Temple and Schur bounds for Fe₄ as a sulfide-bridged chain

Sites 1, 4 are Fe³⁺ (s = 5/2); sites 2, 3 are Fe²⁺ (s = 2). H = Σ J Sᵢ·Sⱼ over 3 bonds (model values, cm⁻¹):
J = 250 on 1–2, 3–4
J = 100 on 2–3
Bound E(S), the lowest energy of total spin S, and find the ground state's spin.

Bounds are rounded outwards (lower ones down, upper ones up), and the squared elements w and the terms of Schur's sum are rounded up. Errors and differences come from the printed numbers.

With S(…) summing spins, H is H₀ = 250 S₁·S₂ + 250 S₃·S₄ plus V = 100 S₂·S₃. If S(1,2) and S(3,4) have spins a and b, H₀ has Kambe's levels ε = 125 a(a+1) + 125 b(b+1) − 3687.5. Also 100 S₂·S₃ ≥ −100×2×(2 + 1) = −600.

By Weyl, a sector's nth level is at least its nth ε − 600; ρ is this bound for n = 2. Its first Kambe state has ⟨H⟩ = η ≥ E, where each bond of V adds J × projection factors × the dot product of the groups it joins. V's squared elements w to other states follow from 6j symbols, and only nonzero ones are listed. Temple gives E ≥ η − Σw/(ρ − η) if η < ρ. The Schur complement gives E ≥ L if L < ρ and Σ w/(ε − 600 − L) ≤ η − L.

S = 0, 5 multiplets: (a, b) = (1/2, 1/2) at ε = −3500, (3/2, 3/2) at −2750, (5/2, 5/2) at −1500, (7/2, 7/2) at 250, …
  η = −3500 + 100×(−4/3)×(−4/3)×(−3/4) = −10900/3, between −3633.4 and −3633.3, and ρ = −3350.
  To (3/2, 3/2) at −2750: w = 100²×98/9 < 108889
  Temple: E ≥ −3633.4 − 108889/283.3 ≥ −4018.
  Schur: L = −3851 works, as 108889/501 ≤ 217.4 ≤ 217.6.

S = 1, 13 multiplets: (a, b) = (1/2, 1/2) at ε = −3500, (1/2, 3/2) at −3125, (3/2, 1/2) at −3125, (3/2, 3/2) at −2750, …
  η = −3500 + 100×(−4/3)×(−4/3)×(1/4) = −31100/9, between −3455.6 and −3455.5, and ρ = −3725.
  To (1/2, 3/2) at −3125: w = 100²×224/81 < 27655
  To (3/2, 1/2) at −3125: w = 100²×224/81 < 27655
  To (3/2, 3/2) at −2750: w = 100²×490/81 < 60494
  Temple fails, as η ≥ ρ.
  Schur: L = −3895 works, as 27655/170 + 27655/170 + 60494/545 ≤ 162.7 + 162.7 + 111 = 436.4 ≤ 439.4.

S = 2, 18 multiplets: (a, b) = (1/2, 3/2) at ε = −3125, (3/2, 1/2) at −3125, (3/2, 3/2) at −2750, (1/2, 5/2) at −2500, …
  η = −3125 + 100×(−4/3)×(2/15)×(3/4) = −9415/3, between −3138.4 and −3138.3. The lowest ε is degenerate, so Weyl's E ≥ −3725 stands.

Diagonalization certifies −3747.872 ≤ E(0) ≤ −3747.871. Errors from that upper end, relative to η − E ≈ −3633.3 + 3747.871 = 114.571, with Schur and Ritz keeping the lowest Kambe states exactly:
  Weyl: ≥ −4100 (307%)
  Temple: ≥ −4018 (236%)
  1 state: ≥ −3851 (90%), ≤ −3633.3 (100%)
  2 states: ≥ −3749.2 (1.2%), ≤ −3743.6 (3.7%)
  3 states: ≥ −3747.875 (<0.01%), ≤ −3747.844 (0.024%)
Second-order perturbation theory, −3633.3 − 108889/750 ≈ −3778, is too low by 26% of η − E.

For other spins Weyl gives E(3) ≥ −3350 from (3/2, 3/2), E(4) ≥ −2725 from (3/2, 5/2), E(5) ≥ −2100 from (5/2, 5/2), and no less for the rest. That leaves S = 0 and 1 open. With every sector diagonalized, E(0) ≤ −3747.871 and any other spin has E ≥ −3665.3, so 0 is lowest, by at least 82.571 cm⁻¹.